Delsarte–Yudin bounds for 123 particles on the sphere S³ with the exponential repulsion exp(−3r)

N = 123 classical particles lie on the unit sphere in ℝ⁴, and r is the chord between two. The energy E sums exp(−3r) over all 7503 pairs, and E₀ is its minimum.

Bounds are rounded outwards (lower ones down, upper ones up). Gaps come from the printed bounds, and shares of the gap are rounded so that they add up.

Write exp(−3r) as f(t), with t = x·y = 1 − r²/2. The zonal polynomials of S³ are P₁ = t, P₂ = (4t² − 1)/3, P₃ = 2t³ − t, P₄ = (16t⁴ − 12t² + 1)/5, P₅ = (16t⁵ − 16t³ + 3t)/3, P₆ = (64t⁶ − 80t⁴ + 24t² − 1)/7, P₇ = 16t⁷ − 24t⁵ + 10t³ − t, … By the addition theorem, each structure factor S_k = 1 + (2/123) Σ_pairs P_k(t) is a sum of squares. For h = Σ c_k P_k,
E = 7564.5 c₀ − 61.5 h(1) + Σ_pairs (f − h) + 61.5 Σ_(k≥1) c_k S_k,
so E₀ ≥ 7564.5 c₀ − 61.5 h(1) if h ≤ f and c₁, c₂, … ≥ 0.

Where should h touch f? The uniform moments are ⟨t^j⟩ = 0, 1/4, 0, 1/8, 0, 5/64, 0, 7/128, 0, … If S₁ to S_m vanished, a particle's 122 partners would have Σ t^j = 123⟨t^j⟩ − 1 = −1, 119/4, −1, 115/8, −1, 551/64, −1, 733/128, −1, … up to j = m. Rule m, the Gauss or Radau quadrature for these sums, puts w partners at each root t of a polynomial. As f's derivatives are nonnegative, its Hermite interpolant there is an h ≤ f. Each has c_k ≥ 0, and proves E₀ ≥ 61.5 Σ w f. The last column is the rule's own 1 + Σ w P_(m+1)(t), which no real configuration can make negative. The table skips some m, and its entries are calculated from the unrounded t and w.
m | polynomial | t (w) | f(t) | lower bound | S_(m+1)
1 | 122t + 1 | −0.008 (122) | 0.01412 | 105 | −40
2 | (t + 1)(484t − 115) | −1 (24.23), 0.238 (97.77) | 0.002479, 0.02461 | 151.6 | −44
3 | 472t² + 12t − 115 | −0.506 (60.44), 0.481 (61.56) | 0.005476, 0.04706 | 198.5 | −23
4 | (t + 1)(690t² − 206t − 115) | −1 (8.58), −0.285 (67.46), 0.584 (45.96) | 0.002479, 0.008147, 0.06479 | 218.2 | −24
7 | 1488t⁴ + 160t³ − 1056t² − 60t + 83 | −0.815 (16.27), −0.329 (42.91), 0.272 (43.92), 0.765 (18.89) | 0.003295, 0.007509, 0.02677, 0.1277 | 243.84 | −10
9 | 1088t⁵ + 240t⁴ − 992t³ − 144t² + 168t + 9 | −0.873 (9.43), −0.527 (28.58), −0.052 (39.08), 0.430 (31.39), 0.802 (13.52) | 0.003006, 0.005284, 0.01288, 0.04061, 0.1517 | 246.550 | −5.3
10 | (t + 1)(10176t⁵ − 880t⁴ − 8480t³ + 528t² + 1272t − 33) | −1 (1.17), −0.790 (14.25), −0.423 (29.99), 0.026 (35.99), 0.465 (28.02), 0.809 (12.57) | 0.002479, 0.003428, 0.006334, 0.01518, 0.04491, 0.1564 | 246.836 | −2.5
11 | 2048t⁶ + 1344t⁵ − 2000t⁴ − 1120t³ + 432t² + 168t − 11 | −0.928 (4.23), −0.710 (15.92), −0.363 (28.88), 0.058 (33.88), 0.476 (26.77), 0.810 (12.33) | 0.002764, 0.003896, 0.007061, 0.01629, 0.04638, 0.1576 | 246.891 | 5.0
At m = 12, the rule has a root outside (−1, 1). Rule 11 has S₁₃ = 9.2, S₁₄ = −4.3, S₁₅ = −3.8, S₁₆ = 2.8, S₁₇ = 0.030.

For an explicit h of degree 7, round the nodes to −0.8, −0.8, −0.35, −0.35, 0.25, 0.25, 0.75, 0.75 (doubled where h is tangent). Calculated unrounded and shown to 6 decimals, f's divided differences are
order 0: 0.003373, 0.003373, 0.00723, 0.00723, 0.025369, 0.025369, 0.119873, 0.119873
order 1: 0.005332, 0.008572, 0.0132, 0.030231, 0.062141, 0.189009, 0.508579
order 2: 0.0072, 0.010284, 0.028385, 0.053182, 0.253736, 0.639141
order 3: 0.006853, 0.017239, 0.041329, 0.182322, 0.770808
order 4: 0.009891, 0.022943, 0.128175, 0.534988
order 5: 0.012431, 0.067891, 0.36983
order 6: 0.035781, 0.194799
order 7: 0.102592
h = 0.003373 + 0.005332(t + 0.8) + 0.0072(t + 0.8)² + 0.006853(t + 0.8)²(t + 0.35) + 0.009891(t + 0.8)²(t + 0.35)² + 0.012431(t + 0.8)²(t + 0.35)²(t − 0.25) + 0.035781(t + 0.8)²(t + 0.35)²(t − 0.25)² + 0.102592(t + 0.8)²(t + 0.35)²(t − 0.25)²(t − 0.75)
= 0.014112 + 0.030879t + 0.046631t² + 0.039254t³ − 0.013098t⁴ + 0.019898t⁵ + 0.143503t⁶ + 0.102592t⁷
= 0.035343 + 0.079166 P₁ + 0.088146 P₂ + 0.07446 P₃ + 0.051963 P₄ + 0.032585 P₅ + 0.015696 P₆ + 0.006412 P₇.
Here f − h = (t + 0.8)²(t + 0.35)²(t − 0.25)²(t − 0.75)² f⁽⁸⁾(ξ)/40320 ≥ 0, h(1) = 0.38377 and E₀ ≥ 243.7.

Rule 11 violates S₁₄ ≥ 0. Linear programs go further, with h ≤ f proved in interval arithmetic.
degree | k > 11 held at S_k ≈ 0 | nearest shells t (w) with w ≥ 0.01, uncertified | lower bound | next S_k ≤ −0.002 (k ≤ 32) | seconds
14 | 14 | 0.065 (33.16), 0.478 (26.55), 0.811 (12.3) | 246.896 | S₁₅ = −7.1 | 0.07
15 | 14, 15 | 0.102 (28.04), 0.483 (25.68), 0.811 (12.21) | 246.909 | S₁₆ = −5.2 | 0.09
16 | 14, 15, 16 | 0.177 (18.24), 0.491 (24.2), 0.812 (12.12) | 246.9215 | S₁₇ = −4.3 | 0.07
17 | 14, 15, 16, 17 | 0.276 (13.14), 0.504 (21.51), 0.812 (12.01) | 246.9326 | S₁₈ = −2.1 | 0.08
32 | 14, 15, 16, 17, 18, 19, 22, 23, 27, 28 | 0.338 (12.87), 0.515 (18.67), 0.812 (11.94) | 246.9381 | – | 0.1

The best of 1000 numerical descents has, numerically, 64 kinds of site, with t from −1 to 0.869. Its verified energy gives 246.9381 ≤ E₀ ≤ 247.0105. Random positions average 281.62, so the correlation energy (the amount that the upper bound saves) is 34.61. Relative to the correlation energy, the gap is 410% at degree 1, 276% at 2, 140% at 3, 83% at 4, 9.2% at 7, 1.3% at 9, 0.50% at 10, 0.35% at 11, 0.33% at 14, 0.29% at 15, 0.26% at 16, 0.23% at 17 and 0.21% at 32.

Of the remaining gap of 0.0724, Σ (f − h) supplies 42.2% (all shares are uncertified, and from unrounded values). Here the trial's pairs are assigned to the relaxed optimum's nearest shell in t, for the first 7 of 11:
r | partners, relaxed | partners, trial | share of gap
0.612 | 11.9 | 12.2 | 39.3%
0.985 | 18.7 | 19.58 | 2.5%
1.151 | 12.9 | 12.76 | 0.1%
1.363 | 10.8 | 4.26 | under 0.1%
1.421 | 19.9 | 26.07 | under 0.1%
1.586 | 10.0 | 11.76 | under 0.1%
1.690 | 12.5 | 5.17 | under 0.1%
The S_k supply 57.8%, with 14.1% from those that the next table leaves out. Forbidding P_k at degree 32 adds the last column to the relative gap. A 0 means zero within the solvers' tolerance.
k | c_k | relaxed S_k | trial S_k | share of gap | loss
1 | 0.0831 | 0 | 5.5×10⁻⁸ | under 0.1% | 595%
2 | 0.0961 | 0 | 3.2×10⁻⁵ | 0.3% | 357%
8 | 0.0111 | 0 | 0.0079 | 7.5% | 8.2%
9 | 0.00546 | 0 | 0.012 | 5.8% | 3.2%
10 | 0.00214 | 0 | 0.096 | 17.5% | 0.57%
11 | 0.000528 | 0 | 0.20 | 9.1% | 0.045%
12 | 0 | 8.1 | 7.9 | 0% | 0
13 | 0 | 1.3 | 0.66 | 0% | 0
14 | 0.000167 | 0 | 0.25 | 3.5% | 0.075%

No slack term can exceed the gap, so a ground state has every r ≥ 0.25 (by interval bounds on the last f − h; the trial's least is 0.513) and S₁ ≤ 0.0724/(61.5c₁) ≤ 0.015, or |Σx| ≤ 1.4.